The transverse-field Ising model on a strip of 5 edge-sharing triangles, at Γ = 2

With Pauli matrices on 7 sites, H = C − Γ Σ Xᵢ and C = Σ J ZᵢZⱼ over 11 bonds:
J = 1 on 1–2, 1–3, 2–3, 2–4, 3–4, 3–5, 4–5, 4–6, 5–6, 5–7, 6–7
Bound the lowest energy E₀.

Bounds are rounded outwards (lower ones down, upper ones up), and the values g(b) are rounded down before they are summed. Errors come from the printed bounds.

C is least, −5, in 10 configurations, such as {2,3,5,6} down, which frustrates 2–3, 3–5, 5–6. So −5 − 7×2 = −19 ≤ E₀ ≤ −14, the energy with every X = 1. Give each site half of its bonds' energy, of size at most ½Σ|J|. Xᵢ anticommutes with that, so E₀ ≥ −2×√(2² + 1²) − 2×√(2² + 1.5²) − 3×√(2² + 2²) ≥ −17.958. That ignores frustration. Sharing out only 0.6C, and bounding the rest by C's minimum, E₀ ≥ −0.4×5 − 2×√(2² + 0.6²) − 2×√(2² + 0.9²) − 3×√(2² + 1.2²) ≥ −17.560.

No off-diagonal element is positive, so E₀ ≥ min Hψ/ψ over configurations, for any ψ > 0 (Barta). Take ψ = r^(C/2) with r = 0.817. If flipping site i raises C by 2bᵢ, then Hψ/ψ = Σ g(bᵢ) with g(b) = −b/2 − 2×0.817ᵇ, which is at least −2.892 at b = 4, −2.591 at 3, −2.335 at 2, −2.134 at 1, −2 at 0, −1.948 at −1, −1.997 at −2, −2.168 at −3, −2.489 at −4. The worst configuration at each value of C:
C | configurations | down spins of the worst | Hψ/ψ
−5 | 10 | {2,3,5,6} | g(4) + 2g(2) + 2g(1) + 2g(0) ≥ −15.83
−3 | 28 | {2,5} | g(4) + g(3) + 4g(0) + g(−1) ≥ −15.431
−1 | 36 | {1,4} | g(4) + g(2) + g(1) + g(0) + g(−1) + 2g(−2) ≥ −15.303
1 | 24 | {2,3} | 2g(2) + g(1) + g(0) + 2g(−2) + g(−3) ≥ −14.966
3 | 12 | {2…6} | 2g(2) + 2g(−1) + 2g(−2) + g(−4) ≥ −15.049
5 | 12 | {2} | g(3) + g(0) + 3g(−2) + g(−3) + g(−4) ≥ −15.239
7 | 4 | {1} | g(2) + g(−1) + 2g(−2) + g(−3) + 2g(−4) ≥ −15.423
11 | 2 | {} | 2g(−2) + 2g(−3) + 3g(−4) ≥ −15.797
So Barta's bound is E₀ ≥ −15.83.

The eigenvector certifies −15.06517 ≤ E₀ ≤ −15.06516. It has mean X ≈ 0.94, and weight ≈ 0.22 on the 10 minima of C. Optimized Barta and Rayleigh bounds, with sizes counted after symmetry, and errors from that upper end relative to the 1.06516 that it gains below −14:
  log ψ ∝ C (1 parameter): −15.825 (71%) and −15.045 (1.9%)
  a weight per bond (6 parameters): −15.575 (48%) and −15.050 (1.4%)
  + ZᵢZⱼ at distance 2 (10 parameters): −15.175 (10%) and −15.06438 (0.073%)
  + all ZᵢZⱼ (12 parameters): −15.134 (6.5%) and −15.06490 (0.024%)
  + any function of each bᵢ (17 parameters): −15.081 (1.5%) and −15.06514 (<0.01%)
Minimizing ⟨H⟩ subject only to ⟨O†O⟩ ≥ 0 needs no enumeration. It gives −15.114 (4.6%; 40 moments) with O spanned by 1 and single Paulis, −15.114 (4.6%; 82 moments) with bond ZZ too and −15.06536 (0.019%; 438 moments, 0.2 s) with all bond strings.

The two simple lower bounds at other fields, each retuned, with wC shared out among the sites and the rest bounded by C's minimum:
Γ | w | anticommutation ≥ | r | Barta ≥ | E₀ ≤
0.25 | 0.1 | −6.59 | 0.51 | −5.91 | −5.55
1 | 0.3 | −11.28 | 0.717 | −9.73 | −8.82
3 | 0.95 | −23.84 | 0.865 | −22.37 | −21.76
10 | 1 | −70.92 | 0.9531 | −70.49 | −70.25